Zero-energy scattering off a soft barrier

(a) In three dimensions H = −∇² + V (ħ²/2m = 1), with V = 100 + 100r² for r < 1 and V = 0 beyond. The regular zero-energy solution with ℓ = 1 has the radial part r(1 − a/r³) outside. Enclose a.
(b) As in (a), with V = 100 + 100r³ in place of 100 + 100r².

Bounds are rounded outwards (lower ones down, upper ones up). Gaps and percentages come from the rounded numbers as printed.

(a) Write that part as rf. Then f + Kf = 1, where K takes each rⁿ in Vf to ((n + 5)/3 − rⁿ⁺²)/((n + 2)(n + 5)). K is positive for the product (f, g) = (1/3)∫Vfg r⁴dr, and a = (1, (1 + K)⁻¹1). The Born terms are mₖ = (1, Kᵏ1).

m₀ = (1, 1) = 20/3 + 100/21 = 80/7. As K ≥ 0, a ≤ 80/7 < 11.429.

K1 = 25 − 10r² − 25r⁴/7, so m₁ = (1, K1) = 500/3 + 500/7 − 9500/189 − 2500/231 = 368000/2079. Schwinger's a ≥ 2(1, g) − (g, (1 + K)g) with constant g gives a ≥ m₀²/(m₀ + m₁) = (80/7)²/(391760/2079) = 23760/34279 > 0.693.

m₂ = (K1, K1) = 12500/3 + 12500/21 − 15000/7 − 5000/231 + 137500/637 + 12500/441 = 25600000/9009. The same step on m₀ − a = (1, K(1 + K)⁻¹1) gives a ≤ m₀ − m₁²/(m₁ + m₂) = 80/7 − (368000/2079)²/(81584000/27027) < 1.049.

So 0.693 ≤ a ≤ 1.049, a gap of 45% of a itself. Numerically (uncertified) a ≈ 0.7996. On the same scale the lower bound misses it by 13%, and the upper bounds 11.429 and 1.049 by 1329% and 31%. The partial sums of the Born series Σ(−1)ᵏmₖ are 11.4, −166 and 2676, and it diverges, since its terms have begun to grow.

(b) m₀ = (1, 1) = 20/3 + 25/6 = 65/6. As K ≥ 0, a ≤ 65/6 < 10.834.

K1 = 70/3 − 10r² − 5r⁵/2, so m₁ = (1, K1) = 1400/9 − 1000/21 + 875/9 − 125/3 − 250/39 = 128650/819. Schwinger's a ≥ 2(1, g) − (g, (1 + K)g) with constant g gives a ≥ m₀²/(m₀ + m₁) = (65/6)²/(275045/1638) > 0.698.

m₂ = (K1, K1) = 98000/27 − 20000/9 + 61250/27 + 10000/27 − 17500/9 + 1250/3 − 35000/117 + 125 + 625/54 = 1653875/702. The same step on m₀ − a = (1, K(1 + K)⁻¹1) gives a ≤ m₀ − m₁²/(m₁ + m₂) = 65/6 − (128650/819)²/(949925/378) < 1.015.

So 0.698 ≤ a ≤ 1.015, a gap of 40% of a itself. Numerically (uncertified) a ≈ 0.7980. On the same scale the lower bound misses it by 13%, and the upper bounds 10.834 and 1.015 by 1258% and 27%. The partial sums of the Born series Σ(−1)ᵏmₖ are 10.8, −146 and 2210, and it diverges, since its terms have begun to grow.